Bounds on the magnetization curve of the mixed-spin (1/2, 3/2) Heisenberg antiferromagnet on the two-sublattice honeycomb lattice

Spins 1/2 (A sites) and 3/2 (B sites) sit on the infinite honeycomb lattice. Its 2D cell has two sites (A, B), and B(−1,0) is B shifted by (−1,0) cells. Each cell's three bonds are equivalent, with J = 1: A–B, A–B(−1,0), A–B(0,−1).
H = Σ J Sᵢ·Sⱼ − h Σ Sᶻᵢ counts each bond once, with ħ = 1. Bound the ground-state energy per site e at every h ≥ 0, and the field h* at which all spins become polarized.

Decimal bounds and ranges are rounded outwards (lower ends down, upper ends up). Gaps come from the rounded bounds.

Let c be the mean of ⟨S·S⟩ over the bonds, and m that of ⟨Sᶻ⟩, which by site letter is m = (1/2)m(A) + (1/2)m(B). Then e = (3/2)c − hm. A piece with total spin T has Tᶻ ≤ T, so any rising line under its levels, plotted against T, is an operator inequality in Tᶻ. Averaged over the piece's symmetry copies, it holds for these means in any state. S₁, S₂, … are a piece's spins as listed, and a sum of spins shares its letter with its quantum number.

The bond A–B has levels −5/4, 3/4 at T = 1, 2, so c ≥ max[−5/4, 2m(A) + 2m(B) − 13/4].
(a) On the three-arm star {A, B, B(−1,0), B(0,−1)}, K = S₂+S₃+S₄ and T = S₁+K give S₁·K = (1/2)T(T+1) − (1/2)K(K+1) − 3/8. Its lowest level for each T is −3/4, −5/4, −7/4, −9/4, −11/4, 9/4 at T = 0, 1, 2, 3, 4, 5, and Tᶻ averages to m(A) + 3m(B). So
  3c ≥ max[−11/4, 5m(A) + 15m(B) − 91/4].

Minimizing e under these, with c ≤ 3/4, |m(A)| ≤ 1/2 and |m(B)| ≤ 3/2, gives a broken line:
h | optimal c | optimal m(A), m(B) | e ≥
0 to 6 | −11/12 | −1/4, 17/12 | −11/8 − (7/12)h
above 6 | 3/4 | 1/2, 3/2 | 9/8 − h
As e is concave in h, and its slope is at least −1, only the corners need proof, each by a positive combination of the inequalities:
  h = 0: e = (3/2)c ≥ −11/8
  h = 6: e = (3/2)(c − 2m(A) − 2m(B)) ≥ −39/8

Trial states give upper bounds. In the cone state the spins have azimuth 0° at A, 180° at B in every cell, and one polar angle θ. So e ≤ −(9/8) sin²θ + (9/8) cos²θ − h cos θ, which is least at cos θ = (2/9)h, up to 1.
State 1 has A down and the rest up: c = −3/4 and m = 1/2, so e ≤ −9/8 − (1/2)h.
State 2 has all spins up: c = 3/4 and m = 1, so e ≤ 9/8 − h.

The pieces are added one at a time below. Gaps are relative to 1.125, the size of the trial energy at h = 0. The last column is what the inequalities allow once e is at most the trial energy, before that is rounded.
h | e ≥ from bonds | with (a) | e ≤ | gap | m over its saturated value
0 | −1.875 | −1.375 | −1.125 (state 1) | 22% | ≤ 0.63
1 | −2.375 | −1.959 | −1.625 (state 1) | 30% | 0.25 to 0.65
2 | −2.875 | −2.542 | −2.125 (state 1) | 37% | 0.37 to 0.69
3 | −3.375 | −3.125 | −2.625 (state 1) | 44% | 0.41 to 0.75
4 | −3.875 | −3.709 | −3.125 (state 1) | 52% | 0.43 to 0.88
5 | −4.375 | −4.292 | −3.875 (state 2) | 37% | 0.50 to 1.00

Above h = 6 the lower bound equals the polarized state's energy, so h* ≤ 6. The cone is lower than that state up to h = 9/2. Small tilts εu, with u = 3, −1 on A, B, do better. As Σ(uᵢ − uⱼ)² is 48, they change a cell's energy by ε²/2 times hΣSᵢuᵢ² − ΣJSᵢSⱼ(uᵢ − uⱼ)² = 6h − 36, which is negative for h < 6. So h* = 6 exactly.